Local-energy lower bounds in the M = 0⁺ sector of charges −1, −1, +4 with masses 2, 1, 2 in a plane

Particles 1, 2 and 3 have charges −1, −1, +4 and masses 2, 1, 2, and move in a continuous plane, with 1/r potentials. With ħ = 1,
H = p₁²/4 + p₂²/2 + p₃²/4 − 4/r₁ − 4/r₂ + 1/r₁₂,
where r₁ and r₂ are measured from particle 3 and p₃ = −p₁ − p₂.
The M = 0⁺ sector has angular momentum 0 and even parity under reflection. Its continuum starts at E∞ = −32, the 1s energy of the pair (1, 3), whose reduced mass is 1. Bound the bottom E₁ of its spectrum from below without knowing any higher level, with gaps relative to the binding energy B = E∞ − E₁.

Bounds and the final range are rounded outwards (lower ends down, upper ends up). Gaps come from the printed numbers.

Barta's inequality. Take φ = exp(−S), which needn't be normalizable. Writing ψ = φf gives ⟨H⟩ = ∫ |φ|² Σᵢ|∇ᵢf|²/(2mᵢ) + ⟨Hφ/φ⟩, so E₁ is at least the infimum of the local energy Hφ/φ = V + Σᵢ(ΔᵢS − |∇ᵢS|²)/(2mᵢ). The poles of the potential V cancel if S's slope in each distance is exactly that pair's reduced mass times its attraction, divided by ½ (in a plane), here 1 × 4/0.5, (2/3) × 4/0.5 and −(2/3) × 1/0.5. That gives S₀ = 8r₁ + (16/3)r₂ − (4/3)r₁₂ and, with θᵢ the angle at particle i,
Hφ/φ = −164/3 + (16/3) cos θ₁ + (64/9) cos θ₂ − (64/3) cos θ₃.
This is least on a straight line, since a stationary triangle would need all three cosines' coefficients to share a strict sign. With particle 1, 2 or 3 in the middle it is −668/9, −700/9 or −188/9, so E₁ ≥ −700/9. Dropping the repulsion and p₃² gives −96, which is worse. From above, 126 Hylleraas terms give E₁ ≤ −47.162, which sets the scale B ≈ 15.16.

Cubic corrections. Take S = S₀ + P/(ℓ² + r₁² + r₂²) with ℓ = 0.3, where the cubic P leaves those slopes unchanged wherever two particles meet. Hφ/φ is concave in P, so the best P solves a convex problem. Its terms were dropped one at a time, always the one least missed on a sample of triangles. The table admits them in the reverse order, and gives the best bound so far:
term added | E₁ ≥ | gap/B
r₁₂² | −700/9 | 2.0
r₁³ | −75 | 1.8
r₂³ | −64.3 | 1.1
r₂(r₁² − r₁₂²) | −61.3 | 0.93
r₁(r₂² − r₁₂²) | −61.3 | 0.93
[r₁r₂(r₁ + r₂ − r₁₂) + r₁₂(r₁² + r₂²)/2] | −60.8 | 0.90
r₁₂³ | −58.5 | 0.75
r₁² | −57.9 | 0.71
r₂² | −57.8 | 0.70
r₁₂(r₁² − r₂²) | −57.5 | 0.68
With all the terms, ℓ = 0.05 gives −65.1, ℓ = 0.1 gives −61.7 and ℓ = 0.6 gives −59.

Certificates. Clearing denominators turns Hφ/φ − E into a polynomial of degree 11, and its Bernstein coefficients are checked to be nonnegative on boxes of size and shape that cover all triangles, however large. With P's coefficients rounded, which can cost a little,
P = 0.76r₁₂² − 2.8r₁³ − 2.2r₂³ proves E₁ ≥ −64.4;
P = 0.71r₁₂² − 2.1r₁³ − 1.3r₂³ − 0.73r₂(r₁² − r₁₂²) proves E₁ ≥ −61.4;
P = 0.15r₁² + 0.72r₁₂² − 2.9r₁³ − 2.3r₂³ − 1.1r₁₂³ − 1.5r₁(r₂² − r₁₂²) − 1.5r₂(r₁² − r₁₂²) + 2.1[r₁r₂(r₁ + r₂ − r₁₂) + r₁₂(r₁² + r₂²)/2] proves E₁ ≥ −58. On a few triangles, the local energy of S₀ compares as follows with that for the last P, whose three parts use the unrounded slopes:
r₁, r₂, r₁₂ | Hφ/φ for S₀ | S's three slopes | V | terms linear in S | quadratic term | Hφ/φ
0.1, 0.2, 0.1 | −74 | 7.94, 3.93, 0.177 | −50 | 57 | −59 | −52
0.1, 0.2, 0.2 | −52 | 7.82, 3.82, 1.14 | −55 | 51 | −51 | −55
0.1, 0.2, 0.3 | −21 | 7.81, 3.71, 1.63 | −57 | 45 | −41 | −53
0.1, 0.5, 0.4 | −74 | 8.19, 2.36, 1.34 | −46 | 47 | −46 | −45
0.2, 0.1, 0.1 | −78 | 6.50, 5.18, 0.177 | −50.0 | 58.4 | −57.8 | −49.4
0.2, 0.3, 0.4 | −39 | 7.08, 3.08, 1.66 | −31 | 17 | −40 | −54
0.5, 0.2, 0.4 | −66 | 4.70, 5.43, 1.25 | −26 | 27 | −43 | −42
0.6, 0.8, 1 | −46 | 6.74, 3.21, 0.852 | −11 | 5 | −35 | −41

What holds the cubic bound down at ℓ = 0.3. The dual optimum (uncertified) is a distribution over the triangles where Hφ/φ is least. Each row merges nearby triangles and shows the heaviest:
weight | r₁, r₂, r₁₂
39% | 0.160, 0.188, 0.299
21% | 0.021, 0.147, 0.126 (flat)
11% | infinitely large, as 1.00 : 1.00 : ≈ 0 (flat)
11% | 0.136, ≈ 0, 0.136 (flat)
10% | 0.0840, 0.0840, ≈ 0 (flat)
3% | infinitely large, as 1.00 : 0.60 : 0.40 (flat)
5% | all others

Higher degrees. Take S = S₀ + P/(ℓ² + r₁² + r₂²)ⁿ, with P of degree 2n + 1 and ℓ from a coarse scan:
n | coefficients | ℓ | E₁ ≥ | gap/B | seconds
1 | 10 | 0.3 | −57.5 | 0.68 | 0.6
2 | 40 | 0.2 | −49.17 | 0.13 | 3
3 | 98 | 0.1 | −47.749 | 0.039 | 30
So −47.749 ≤ E₁ ≤ −47.162. The binding energy lies between 15.162 and 15.749.